A two-dimensional donor with Rashba and Dresselhaus couplings, in a Zeeman field

In effective atomic units, H = ½p² + 2σ_xp_y − σ_yp_x − ½σ_z − 1/r, with Pauli matrices σ. The Rashba and Dresselhaus constants are 1.5 and 0.5, with x along [110]. Enclose E, the lowest level with J_z = L_z + σ_z/2 ≡ 1/2 mod 2, in the 2D continuum.

Bounds, including intermediate ones, are rounded outwards (lower ones down, upper ones up). Gaps and percentages come from the printed numbers.

Without the attraction, H₀ has the lowest band ½p² − √((2p_y)² + p_x² + 0.5²). At its minimum the spin makes an angle with the field whose cosine is 0.125, and the energy is E₀ = −2²/2 − 0.5²/8 = −65/32.

Absorbing the coupling into a matrix gauge field costs at most (1 + 4)/2, so the diamagnetic inequality gives E ≥ −2 − 2.5 − 0.5 = −5. Giving 0.25p² to the attraction puts its lowest level in this sector, n = 1/2, at −2/0.5. Then the band of H₀ − 0.25p² starts at −2²/1 − 0.5·0.5²/8 = −257/64. Together, E ≥ −8.016. From above, the trial function e^(−λr) with n, m, spin = 1/2, 0, ↑ has ⟨H⟩ = 0.5λ² − 2λ − 0.5, and λ = 2 gives E ≤ −2.5.

To prove E ≥ ε, show that H − ε has no negative eigenvalue. For a share t of the kinetic energy, write H − ε = [t(p² + λ²)/2 − 1/r] + W. The bracket is diagonal in the Sturmians, which are Coulomb functions with the common exponent λ and ⟨1/r⟩ = 1. Its entries are tλn − 1, with n = radial nodes + |m| + ½, so only the first few are negative. If W ≥ 0, then W ≥ WP(PWP)⁻¹PW for any projector P (Aronszajn), and with P on a few Sturmians that leaves a finite matrix. For one function φ, with w = ⟨s, Wφ⟩ on each Sturmian s, the determinant changes sign, so that one negative eigenvalue is lifted, if ⟨φ, Wφ⟩ + Σw²/(tλn − 1) < 0. Sturmians left out of a table have w = 0.

Take t = 0.36, λ = 3.5 and ε = −5.36. Then the band of H₀ − 0.18p² starts at −2²/1.28 − 0.64·0.5²/8 = −3.145. That is at least ε + tλ²/2 = −3.155, so W ≥ 0. For the single Sturmian φ with n, m, spin = 1/2, 0, ↑,
  Wφ = [1.12/r − 0.765 + 2σ_xp_y − σ_yp_x − ½σ_z]φ.
The table has each operator's element between s and φ at λ = 1. By scaling, w is their sum with the weights −0.765/3.5 ≈ −0.21857, 2, −1 and −0.5/3.5 ≈ −0.14286, plus 1.12 for s = φ.
s (n, m, spin) | overlap | σ_xp_y | σ_yp_x | σ_z | w | tλn − 1 | w²/(tλn − 1)
1/2, 0, ↑ | 1/2 | 0 | 0 | 1/2 | 0.93929 | −0.37 | −2.3845
3/2, 0, ↑ | −1/2 | 0 | 0 | −1/2 | 0.18072 | 0.89 | 0.036696
3/2, 1, ↓ | 0 | √2/4 | −√2/4 | 0 | 1.0607 | 0.89 | 1.2641
3/2, −1, ↓ | 0 | −√2/4 | −√2/4 | 0 | −0.35355 | 0.89 | 0.14045
The last column and ⟨φ, Wφ⟩ = 0.93929 add up to −0.0040 < 0. That lifts the bracket's only negative entry, so E ≥ −5.36.

A mixture φ = Σ c·s does better, at t = 0.33, λ = 3 and ε = −4.65. Then the band of H₀ − 0.165p² starts at −2²/1.34 − 0.67·0.5²/8 ≥ −3.00602. That covers ε + tλ²/2 = −3.165. With ⟨X⟩ for ⟨s, Xφ⟩ at λ = 3,
  w = ⟨s, Wφ⟩ = 2.01·n·c + 0.15⟨1⟩ + 2⟨σ_xp_y⟩ − ⟨σ_yp_x⟩ − 0.5⟨σ_z⟩.
s (n, m, spin) | c | ⟨1⟩ | ⟨σ_xp_y⟩ | ⟨σ_yp_x⟩ | ⟨σ_z⟩ | w | tλn − 1 | w²/(tλn − 1)
1/2, 0, ↑ | 15 | 2.50000 | −1.76777 | 1.06066 | 2.50000 | 9.6038 | −0.505 | −182.64
3/2, 0, ↑ | 0 | −2.5000 | 0 | 0 | −2.5000 | 0.87500 | 0.485 | 1.5786
3/2, 1, ↓ | −4 | −2.0000 | 5.3033 | −5.3033 | 2.0000 | 2.5499 | 0.485 | 13.406
3/2, −1, ↓ | 1 | 0.50000 | −5.3033 | −5.3033 | −0.50000 | −1.9633 | 0.485 | 7.9475
5/2, 0, ↑ | 0 | 0 | 1.76777 | −1.06066 | 0 | 4.5962 | 1.475 | 14.322
5/2, 1, ↓ | 0 | 1.1547 | 0 | 0 | −1.1547 | 0.75056 | 1.475 | 0.382
5/2, −1, ↓ | 0 | −0.28868 | 0 | 0 | 0.28868 | −0.18764 | 1.475 | 0.0239
5/2, 2, ↑ | 0 | 0 | −3.4641 | −3.4641 | 0 | −3.4641 | 1.475 | 8.1356
5/2, −2, ↑ | 0 | 0 | −0.86603 | 0.86603 | 0 | −2.5981 | 1.475 | 4.5764
Here Σ cw = 131.9 and the last column sums to −132.3. Their total is negative, so E ≥ −4.65.

Now P takes all Sturmians with n ≤ N. The upper bound is Rayleigh–Ritz's in the same shells, with its own λ, and both are checked in interval arithmetic.
N | functions | λ | t | lower | upper | gap/binding | seconds, given λ
1/2 | 1 | 3.5 | 0.36 | −5.36 | −2.5 | 1.2 | 0.009
3/2 | 4 | 3 | 0.34 | −4.59 | −4.14 | 0.19 | 0.009
5/2 | 9 | 3 | 0.32 | −4.451 | −4.355 | 0.040 | 0.009
9/2 | 25 | 3 | 0.32 | −4.41419 | −4.4115 | 0.0011 | 0.01
13/2 | 49 | 3 | 0.32 | −4.413268 | −4.413197 | 3.0e-5 | 0.01
19/2 | 100 | 3 | 0.32 | −4.41324450 | −4.41324425 | 1.0e-7 | 0.02
The binding energy obeys 2.38199425 ≤ E₀ − E ≤ 2.38199450, and relative gaps use its lower end. The earlier lower bounds fall short of the best upper one by 25% (diamagnetic inequality), 151% (shared kinetic energy), 40% (one-function projection) and 9.9% (mixture).

Perturbation theory from −2 adds −0.5 at first order, and −2.5 (|m| = 1) at second order. Its total, −5.000, is below the best lower bound by 25% of the binding energy.

Keeping only the lowest angular momenta, at N = 13/2 and the same λ, with t searched afresh:
max abs(m) | its weight in ψ at N = 19/2 (uncertified) | lower | upper
0 | 0.7001 | −5.35 | −2.4
1 | 0.2591 | −4.54 | −4.24
2 | 0.0346 | −4.434 | −4.383
3 | 0.0054 | −4.4154 | −4.4099
4 | 6.4e-4 | −4.41357 | −4.41265

The best Ritz function's moments (uncertified), with the first trial's in brackets, are ⟨1/r⟩ ≈ 4.45 (4.00), ⟨r⟩ ≈ 0.436 (0.500), ⟨σ_xp_y⟩ ≈ −1.73 (0), ⟨σ_yp_x⟩ ≈ 0.443 (0) and ⟨σ_z⟩ ≈ 0.471 (1.00).

Varying the Zeeman field:
Zeeman field | E₀ | binding at least | at most
0 | −2 | 2.2044 | 2.2045
0.25 | −257/128 | 2.2942 | 2.2943
0.5 | −65/32 | 2.3819 | 2.3820
1 | −2.125 | 2.5474 | 2.5475
2 | −2.5 | 2.8093 | 2.8094

The sector's lowest level of H + gσ_z is concave in g, and its slope is the mean ⟨σ_z⟩. So the chords between lower bounds at ±g and E ≤ −4.41324425 enclose that mean.
g | lower at g | lower at −g | mean ≥ | ≤
0.1 | −4.36718466 | −4.46131743 | 0.460 | 0.481
0.01 | −4.40854682 | −4.41796232 | 0.4697 | 0.4719
0.002 | −4.41230336 | −4.41418646 | 0.47044 | 0.47111